A moment hierarchy for spins 5/2 on a polyhedron of 12 triangles and 2 quadrilaterals

All 10 sites have spin s = 5/2. H = Σ J Sᵢ·Sⱼ over 22 bonds:
J = 1 on the path 1–2–…–10, 1–4, 1–10, 2–5, 2–7, 2–10, 3–5, 4–9, 4–10, 5–7, 5–9, 6–9, 7–10, 8–10
It has 6.0×10⁷ states and 8 site symmetries. Enclose its ground-state energy E₀.

Bounds are rounded outwards (lower ones down, upper ones up). Gaps and percentages come from the printed bounds.

Luttinger–Tisza. As a matrix, J + diag(μ) ⪰ 0 for μ = 1.8 on {1,3,6,8}, 3.23 on {2,4,7,9} and 1.9 on {5,10}. Then H + ½Σ μSᵢ² is a sum of squares, and E₀ ≥ −½Σ μ s(s+1) = −½(4×1.8×8.75 + 4×3.23×8.75 + 2×1.9×8.75) ≥ −104.650. With s² instead, unentangled states have ⟨H⟩ ≥ −74.750.

Or split H into solvable pieces and their symmetry images, and add up the minima. S(A) sums the spins on the sites A:
  0.5 S(1,3)·S(2,4) ≥ −0.5×5×(5 + 1) = −15; likewise S(6,8)·S(7,9)
  0.25 S(1,2,10)² ≥ 0.25×(1/2)×(3/2) = 0.1875 [8 images]
  0.25 S(2,5,7)² ≥ 0.25×(1/2)×(3/2) = 0.1875; likewise S(2,7,10)², S(4,5,9)² and S(4,9,10)²
Pairs in several pieces get their full J: 2×0.5 = 1 on 1–2, 1–10, 2–5, 2–7 (and pairs equivalent by symmetry). Subtract the squares' s(s+1) terms, 9×8.75 = 78.75. So E₀ ≥ −2×15 + 8×0.1875 + 4×0.1875 − 78.75 = −106.5. Luttinger–Tisza's optimum would make 0.5 S(1,3)·S(2,4) ≈ −15.17, below its minimum.

From above, couple spins of sizes a and b to c (a ⊗ b → c), step by step. In a coupled state Sᵢ acts as gᵢS(A) (projection theorem), with g = 1 at first. Joining A to B adds the energy K times the product S(A)·S(B), where K = Σ J gᵢgⱼ over the bonds between them:
  Align S(1,3,7,9) to 10: g = 1/4.
  Align S(2,4,6,8) to 10: g = 1/4.
  Align S(5,10) to 5: g = 1/2.
  S(1,3,7,9) with S(5,10), 10 ⊗ 5 → 10: product (110 − 110 − 30)/2 = −15, K = 6×1×(1/4)×(1/2) = 0.75, energy −11.25; g scales by (110 − 15)/110 = 19/22 and 3/22.
  S(1,3,5,7,9,10) with S(2,4,6,8), 10 ⊗ 10 → 0: product (0 − 110 − 110)/2 = −110, K = 10×1×(19/88)×(1/4) + 6×1×(3/44)×(1/4) = 113/176, energy −70.625.
So E₀ ≤ −11.25 − 70.625 = −81.875, with S = 0.

Matrix-product states of spin 0 keeping 10, 30, 100 and 300 multiplets (4 s) certify E₀ ≤ −84.078, −85.114, −85.213 and −85.214. From below, minimize ⟨H⟩ over moments that obey ⟨O†O⟩ ≥ 0 for O in a growing span of operators, and two commutator conditions that any ground state meets. Quadratics are Sᵢ·Sⱼ, Sᵢ×Sⱼ and the symmetric traceless tensors SᵢᵃSⱼᵇ (also with i = j). Gaps are relative to the best trial energy, −85.214:
  the identity and the 10 spins, which is Luttinger–Tisza with the best μ (12 moments, <0.1 s): E₀ ≥ −104.525, gap 23%
  + quadratics on the 22 bonds (124 moments, 0.1 s): E₀ ≥ −86.964, gap 2.1%
  + quadratics on 43 pairs within distance 2 (192 moments, 0.2 s): E₀ ≥ −86.064, gap 1.0%
  + quadratics on all 45 pairs (192 moments, 0.2 s): E₀ ≥ −86.051, gap 0.98%
  + ⟨[H, Sᵢ·Sⱼ×Sₖ]⟩ = 0 (192 moments, 0.2 s): E₀ ≥ −85.992, gap 0.91%
  + ⟨[O†, [H, O]]⟩ ≥ 0 (192 moments, 0.8 s): E₀ ≥ −85.806, gap 0.69%
  + Sᵢ(Sⱼ·Sₖ) and Sᵢ·Sⱼ×Sₖ on connected sites (1528 moments, 5 s): E₀ ≥ −85.258, gap 0.052%
So −8.5258 ≤ E₀/10 ≤ −8.5214. Entanglement gains at least −74.75 + 85.214 = 10.464, and the enclosure's width, 0.044, is 0.42% of that.

The quadratics gain 18.474 in reaching −86.051. That bound falls to −87.957 (10% of the gain lost) without Sᵢ·Sⱼ, falls to −100.277 (77% of the gain lost) without Sᵢ×Sⱼ and falls to −86.065 (under 1% of the gain lost) without the tensors.

Uncertified mean ⟨Sᵢ·Sⱼ⟩ in the last relaxation (trial state in brackets), for 38 of the 45 pairs:
  distance 1: −6.13 (−6.13) on 8 pairs like 1–2, −0.85 (−0.82) on 4 pairs like 1–10, −3.13 (−3.14) on 8 pairs like 2–5, −3.89 (−3.89) on 2 pairs like 2–7
  distance 2: 6.02 (6.05) on 2 pairs like 1–3, −0.17 (−0.20) on 4 pairs like 1–5, 5.44 (5.46) on 8 pairs like 1–7
  distance 3: −6.36 (−6.36) on 2 pairs like 1–6
The pieces' gap of 25% arises as the trial state's unrounded correlations give 0.5 S(1,3)·S(2,4) ≈ −12.3 against −15, 0.25 S(1,2,10)² ≈ 1.5 against 0.1875 and 0.25 S(2,5,7)² ≈ 1.5 against 0.1875.

With ⟨H⟩ at most the trial energy, quadratics and commutators certify that in any ground state ⟨Sᵢ·Sⱼ⟩, averaged over the 4 pairs like 1–10, is in [−2.05, 0.2], which leaves its sign open. Likewise S(S+1) ≤ 3.4, so the total spin is at most 1.